Two bosons and an impurity in a one-dimensional trap

Two identical bosons A of mass 1 and an atom B of mass 1 move on a continuous line, each in a harmonic trap with ħ = ω = 1. Pairs repel by gδ(x − x′), with g(AA) = 3 and g(AB) = 2. E is the third level of odd parity of the internal motion, without the centre of mass's ½.

Bounds are rounded outwards (lower ones down, upper ones up). Gaps come from the printed numbers.

In mass-scaled coordinates this is a plane oscillator, where a pair of reduced mass μ makes a δ line of strength γ = g√μ: 3√(1/2) = 2.1213 for AA and 2√(1/2) = 1.4142 for AB. Each ordering fills a wedge of angle φ, with cos²φ = (1/2) × (1/2)/1² = 1/4 (60.00°) for AAB and cos²φ = (1/2) × (1/2)/1² = 1/4 (60.00°) for ABA. Free levels are 2, 4, 4, 6, 6, 6, 8, 8, …, and hard cores on all three pairs give 1 + 360°/60.00° in AAB, so 4 ≤ E ≤ 7.

In the free states with (3, 0) and (1, 2) quanta along and across AA, √π V = 2.1213 × [[1, 0], [0, 1/2]] + 2 × 1.4142 × [[29/128, −0.1218], [−0.1218, 79/128]] ≈ [[2.762, −0.344], [−0.344, 2.806]], with eigenvalues 2.439 and 3.129, so first order estimates 4 + 3.129/√π = 5.765.

Weinstein weakens each line by letting it act on only n Hermite modes. With G their free resolvent, each negative eigenvalue of 1/γ + G(ε) is a level lifted above ε. Take ε = 4.57 and the mode x exp(−x²/2), which leaves 3.07 for the motion across. On one line G = Γ(−1.285)/2Γ(−0.785) = −0.32130. Between lines whose directions differ by θ, √π G = Σⱼ C(2j, j) 4⁻ʲ cos²ʲ⁻¹θ (cos²θ − 2j sin²θ)/(2j + 2 − ε):
AA and AB, θ = 60.00°: √(1/4) × [−1/2.57 + (5/8)/0.57 − (33/128)/1.43 − (85/1024)/3.43 − 0.0246/5.43 + …], so the whole series gives G = 0.14025
AB and the other AB, θ = 180° − 60.00°: −√(1/4) × [−1/2.57 + (5/8)/0.57 − (33/128)/1.43 − (85/1024)/3.43 − 0.0246/5.43 + …], so G = −0.14025.
On AA and the normalized sum of the AB modes (whose coupling to AA gains √2), 1/γ + G = [[0.47140 − 0.32130, 0.19834], [0.19834, 0.70711 − 0.32130 − 0.14025]], with eigenvalues −0.0062 and 0.402. Of three free levels under 4.57, two can stay, so E ≥ 4.57. At 4.62, [[0.201, 0.163], [0.163, 0.321]] lifts zero of three, too few.

Rayleigh–Ritz with polynomials in each wedge's polar coordinates gives upper bounds. Gaps are relative to the shift from 4, about 1.21.
n | trial functions | lower | upper | gap | time
1 | hard cores | 4.57 | 7.00 | 201% | 40 ms
2 | 12 | 5.19 | 5.77 | 48% | 50 ms
4 | 40 | 5.20647 | 5.20665 | 0.015% | 60 ms
8 | 84 | 5.20652277 | 5.20652377 | 8.3×10⁻⁵% | 0.096 s
So 5.20652277 ≤ E ≤ 5.20652377. Eight modes give 4.734 without AA (whose trial ⟨V⟩ is 0.270) and 4.599 without AB (whose trial ⟨V⟩ is 0.528).

The same methods enclose the other low levels of this symmetry.
level | free | bounds (lower at n = 8) | all cores hard
lowest | 2 | [2.973622, 2.973660] | 1 + 180°/60.00° ≈ 4.000 in AAB
second | 4 | [4.87695, 4.87709] | 3 + 180°/60.00° ≈ 6.000 in AAB
fourth | 6 | [6.514813, 6.514817] | 1 + 360°/60.00° ≈ 7.000 in ABA
fifth | 6 | [6.81027, 6.81057] | 5 + 180°/60.00° ≈ 8.000 in AAB
sixth | 6 | [7.137546, 7.137554] | 3 + 360°/60.00° ≈ 9.000 in AAB

Scaling all couplings:
g(AA), g(AB) | lower at n = 16 | upper
0.3, 0.2 | 4.1692144 | 4.1692145
1.5, 1 | 4.7216291 | 4.7216292
6, 4 | 5.7827025 | 5.7827027
30, 20 | 6.6922615 | 6.6922616